Kerr modes with frequency doubling on a square with a triangular roof

The a are boson annihilation operators, with no limit on the numbers n = a†a. Enclose the lowest eigenvalue E₀ of
  (a) H = 6a₁†a₁ + 6a₂†a₂ + 2a₃†a₃ + 2a₄†a₄ − 8a₅†a₅ + a₁†²a₁² + a₂†²a₂² + 2a₃†²a₃² + 2a₄†²a₄² + a₅†²a₅² − (6a₃ + 6a₄ + 4a₅ + 3a₂†²a₁ + a₄†²a₁ + 2a₅†²a₁ + a₃†²a₂ + 2a₅†²a₂ + a₄†²a₃ + h.c.)
  (b) H = −2a₁†a₁ − 8a₂†a₂ − 2a₃†a₃ + 2a₄†a₄ + 2a₅†a₅ + 2a₁†²a₁² + 3a₂†²a₂² + a₃†²a₃² + 3a₄†²a₄² + 3a₅†²a₅² − (4a₁ + 8a₂ + 8a₃ + 4a₄ + 12a₅ + 3a₂†²a₁ + a₄†²a₁ + a₅†²a₁ + a₃†²a₂ + a₅†²a₂ + 4a₄†²a₃ + h.c.)
  (c) H = −4a₁†a₁ + 6a₂†a₂ − 4a₄†a₄ + 3a₁†²a₁² + 3a₂†²a₂² + a₃†²a₃² + a₄†²a₄² + a₅†²a₅² − (2a₁ + 2a₂ + 2a₄ + a₂†²a₁ + a₄†²a₁ + 2a₅†²a₁ + a₃†²a₂ + 2a₅†²a₂ + 4a₄†²a₃ + h.c.)

Bounds are rounded outwards (lower ones down, upper ones up). Percentages come from the rounded numbers as printed.

(a) With |A|² = A†A, put each term that changes the n's into a square:
  (3/4)|4a₁ − a₂²|² = 12a₁†a₁ + (3/4)a₂†²a₂² − (3a₂†²a₁ + h.c.)
  |a₁ − a₄²|² = a₁†a₁ + a₄†²a₄² − (a₄†²a₁ + h.c.)
  (1/3)|6a₁ − a₅²|² = 12a₁†a₁ + (1/3)a₅†²a₅² − (2a₅†²a₁ + h.c.)
  (1/6)|2a₂ − 3a₃²|² = (2/3)a₂†a₂ + (3/2)a₃†²a₃² − (a₃†²a₂ + h.c.)
  (1/3)|6a₂ − a₅²|² = 12a₂†a₂ + (1/3)a₅†²a₅² − (2a₅†²a₂ + h.c.)
  (1/6)|3a₃ − 2a₄²|² = (3/2)a₃†a₃ + (2/3)a₄†²a₄² − (a₄†²a₃ + h.c.)
  3|−2 + a₃|² = 12 + 3a₃†a₃ − (6a₃ + h.c.)
  |−3 + 2a₄|² = 9 + 4a₄†a₄ − (6a₄ + h.c.)
  |−4 + a₅|² = 16 + a₅†a₅ − (4a₅ + h.c.)
Since a†²a² = n(n − 1), what is left is −37 and a function of each whole number n:
  n₁(n₁ − 1) − 19n₁ ≥ −100, at n₁ = 10
  (1/4)n₂(n₂ − 1) − (20/3)n₂ ≥ −287/6, at n₂ = 14
  (1/2)n₃(n₃ − 1) − (5/2)n₃ ≥ −9/2, at n₃ = 3
  (1/3)n₄(n₄ − 1) − 2n₄ ≥ −4, at n₄ = 3
  (1/3)n₅(n₅ − 1) − 9n₅ ≥ −196/3, at n₅ = 14
The squares are nonnegative, so adding all this gives E₀ ≥ −776/3 ≥ −258.6667.

For an upper bound, take coherent states with α = (3, 3.4, 1.6, 1.6, 4.2), which replace each a and a† by its α. Then ⟨H⟩ = 6·9 + 6·11.56 + 2·2.56 + 2·2.56 − 8·17.64 + 81 + 133.6336 + 2·6.5536 + 2·6.5536 + 311.1696 − 12·1.6 − 12·1.6 − 8·4.2 − 6·34.68 − 2·7.68 − 4·52.92 − 2·8.704 − 4·59.976 − 2·4.096 = −228.1264.

Hence −258.6667 ≤ E₀ ≤ −228.1264, a gap of 13% of the trial energy's depth below the vacuum (at 0).

(b) Take
  (3/2)|2a₁ − a₂²|² = 6a₁†a₁ + (3/2)a₂†²a₂² − (3a₂†²a₁ + h.c.)
  (1/3)|3a₁ − a₄²|² = 3a₁†a₁ + (1/3)a₄†²a₄² − (a₄†²a₁ + h.c.)
  |a₁ − a₅²|² = a₁†a₁ + a₅†²a₅² − (a₅†²a₁ + h.c.)
  (1/3)|3a₂ − a₃²|² = 3a₂†a₂ + (1/3)a₃†²a₃² − (a₃†²a₂ + h.c.)
  |a₂ − a₅²|² = a₂†a₂ + a₅†²a₅² − (a₅†²a₂ + h.c.)
  (2/3)|3a₃ − 2a₄²|² = 6a₃†a₃ + (8/3)a₄†²a₄² − (4a₄†²a₃ + h.c.)
  2|−2 + a₁|² = 8 + 2a₁†a₁ − (4a₁ + h.c.)
  (4/5)|−5 + 2a₂|² = 20 + (16/5)a₂†a₂ − (8a₂ + h.c.)
  (8/3)|−3 + a₃|² = 24 + (8/3)a₃†a₃ − (8a₃ + h.c.)
  2|−2 + a₄|² = 8 + 2a₄†a₄ − (4a₄ + h.c.)
  6|−2 + a₅|² = 24 + 6a₅†a₅ − (12a₅ + h.c.)
What is left is −84 and
  2n₁(n₁ − 1) − 14n₁ ≥ −32, at n₁ = 4
  (3/2)n₂(n₂ − 1) − (76/5)n₂ ≥ −231/5, at n₂ = 6
  (2/3)n₃(n₃ − 1) − (32/3)n₃ ≥ −48, at n₃ = 8
  nothing on site 4
  n₅(n₅ − 1) − 4n₅ ≥ −6, at n₅ = 2
So E₀ ≥ −1081/5 = −216.2.

For an upper bound, take coherent states with α = (2, 2.2, 2.8, 2, 1.6). Then ⟨H⟩ = −2·4 − 8·4.84 − 2·7.84 + 2·4 + 2·2.56 + 2·16 + 3·23.4256 + 61.4656 + 3·16 + 3·6.5536 − 8·2 − 16·2.2 − 16·2.8 − 8·2 − 24·1.6 − 6·9.68 − 2·8 − 2·5.12 − 2·17.248 − 2·5.632 − 8·11.2 = −187.9568.

Hence −216.2 ≤ E₀ ≤ −187.9568, a gap of 15% of the trial energy's depth below the vacuum (at 0).

(c) Take
  |a₁ − a₂²|² = a₁†a₁ + a₂†²a₂² − (a₂†²a₁ + h.c.)
  (1/6)|6a₁ − a₄²|² = 6a₁†a₁ + (1/6)a₄†²a₄² − (a₄†²a₁ + h.c.)
  (1/2)|4a₁ − a₅²|² = 8a₁†a₁ + (1/2)a₅†²a₅² − (2a₅†²a₁ + h.c.)
  (1/6)|6a₂ − a₃²|² = 6a₂†a₂ + (1/6)a₃†²a₃² − (a₃†²a₂ + h.c.)
  (1/2)|4a₂ − a₅²|² = 8a₂†a₂ + (1/2)a₅†²a₅² − (2a₅†²a₂ + h.c.)
  (2/3)|6a₃ − a₄²|² = 24a₃†a₃ + (2/3)a₄†²a₄² − (4a₄†²a₃ + h.c.)
  |−2 + a₁|² = 4 + a₁†a₁ − (2a₁ + h.c.)
  |−2 + a₂|² = 4 + a₂†a₂ − (2a₂ + h.c.)
  (1/2)|−4 + a₄|² = 8 + (1/2)a₄†a₄ − (2a₄ + h.c.)
What is left is −16 and
  3n₁(n₁ − 1) − 20n₁ ≥ −44, at n₁ = 4
  2n₂(n₂ − 1) − 9n₂ ≥ −15, at n₂ = 3
  (5/6)n₃(n₃ − 1) − 24n₃ ≥ −185, at n₃ = 15
  (1/6)n₄(n₄ − 1) − (9/2)n₄ ≥ −98/3, at n₄ = 14
  nothing on site 5
So E₀ ≥ −878/3 ≥ −292.6667.

For an upper bound, take coherent states with α = (2, 1.6, 3.4, 4.2, 2.6). Then ⟨H⟩ = −4·4 + 6·2.56 − 4·17.64 + 3·16 + 3·6.5536 + 133.6336 + 311.1696 + 45.6976 − 4·2 − 4·1.6 − 4·4.2 − 2·5.12 − 2·35.28 − 4·13.52 − 2·18.496 − 4·10.816 − 8·59.976 = −239.1824.

Hence −292.6667 ≤ E₀ ≤ −239.1824, a gap of 22% of the trial energy's depth below the vacuum (at 0).